Ground state of 14 particles with the Coulomb repulsion 1/r on a spherical cap

14 identical classical particles lie on the part z ≥ 1/2 of the sphere ρ² + z² = 1 (ρ is the distance from the z axis). Each of the 91 pairs adds v = 1/r, with r the straight-line distance. Enclose the lowest energy E₀ over all configurations.

Bounds, including the cost of any other n, are rounded outwards (lower ones down, upper ones up). Gaps come from the printed bounds, and shares of the gap are rounded so that they add up.

The tangent in r² at r = 1.27 gives v ≥ 1.1811 − 0.2441r² (rounded outwards). All points lie in a ball of squared radius 0.75, so Σ_pairs r² ≤ 147, and E₀ ≥ 71.5. A regular 14-gon at ρ = 0.86 has the distances 0.383, 0.746, 1.072, 1.345, 1.55, 1.677, 1.72. Unrounded, they give v = 2.613, 1.340, 0.9325, 0.7436, 0.6453, 0.5963, 0.5814, so E₀ ≤ 100.26.

The best of 600 numerical descents (point group Cs), with its particles grouped by place on the meridian, and with distances and energies from the unrounded positions:
particles | ρ | z | azimuths φ (°) | nearest r | Σv within
3 | 0.399 | 0.917 | 98 218 338 | 0.63 to 0.64 | 4.3375
11 | 0.866 | 0.5 | 0 32 65 98 131 163 195 229 262 294 327 | 0.48 to 0.49 | 56.0968
Pairs between rows add 34.8813. The total, verified and rounded up, gives E₀ ≤ 95.3156.

Let K(x, x′) = Σ_m K_m(s, s′) cos m(φ − φ′), s being the place on the meridian. If each K_m is a positive semidefinite form in a few functions of s, then Σ_ij K, with i = j included, is a sum of squares. Subtracting it and sharing the one-body terms among the pairs gives E₀ ≥ 91 min [v − 2K(x, x′) + W(x) + W(x′)] with W = −K(x, x)/13. With functions adapted to the trial configuration above, a semidefinite program picks K at sampled positions, and the minimum is then bounded rigorously on small cells that cover all positions. Its dual, the relaxed optimum, is a pair distribution that no configuration need have. The table gives its (uncertified) particle count and mean z in zones cut midway between the rows above. Gaps are relative to 14a|v′(a)| = 29.0, with a = 0.483 the median nearest distance.
functions for m = 0, 1, … | relaxed optimum | lower bound | gap | seconds
3 2 1 | 0.02 at 0.92, 13.98 at 0.5 | 81.6 | 47% | 4.6
4 2 2 1 1 1 | 1.98 at 0.94, 12.02 at 0.5 | 92.78 | 8.7% | 4.5
5 4 3 3 2 1 1 1 | 2.29 at 0.94, 11.71 at 0.5 | 94.819 | 1.7% | 4.8
7 5 5 4 4 3 3 2 2 1 1 1 | 2.68 at 0.93, 11.32 at 0.5 | 95.2730 | 0.15% | 6.4
9 7 7 6 6 5 5 4 4 3 3 3 2 2 1 1 1 | 2.69 at 0.93, 11.31 at 0.5 | 95.2799 | 0.12% | 10

A harmonic costs nothing on a thin ring where its own sum vanishes. On the trial's largest row, the unrounded angles give Σ_ij cos m(φ − φ′) = 1×10⁻⁸, 3×10⁻⁶, 0.02, 0, 0.0003, 0.0002, 5×10⁻⁹, 0.13, 4×10⁻⁵, 2×10⁻⁶, 120.52, 5×10⁻⁷, 0.0002, 0.39 for m = 1 to 14. Of the best kernel's gap of 0.0357 (with shares from unrounded values), 39% is the trial's Σ_ij K, led by m = 0 (30%), m = 3 (5%) and m = 8 (4%). Passing from sampled positions to whole cells loses 10%, and the rest is pairs above the minimum.

The number n of particles with z > cos(11π/48) ≈ 0.752 is 3 in the trial and 2.69 in the best kernel's relaxed optimum. Once n is fixed, pairs with two, one or no particles there can have separate minima. For n = 3 a new kernel gives 3 × 1.0785624 + 33 × 1.0577001 + 55 × 1.0393963 ≥ 95.3065. One more kernel is made for n = 0 to 2 together and one for n = 4 to 14 together (20 s in all), and each n takes the best bound from any kernel, the earlier ones included:
n | E, at least
0 | 96.3165
1 | 96.1103
2 | 95.4402
3 | 95.3065
4 | 96.1110
5 | 97.2352
6 to 14 | 98.4294
Every ground state thus has n = 3, and any other n costs at least 0.12 more. In all, 95.3065 ≤ E₀ ≤ 95.3156, a gap of 0.031% against the tangent's 82%.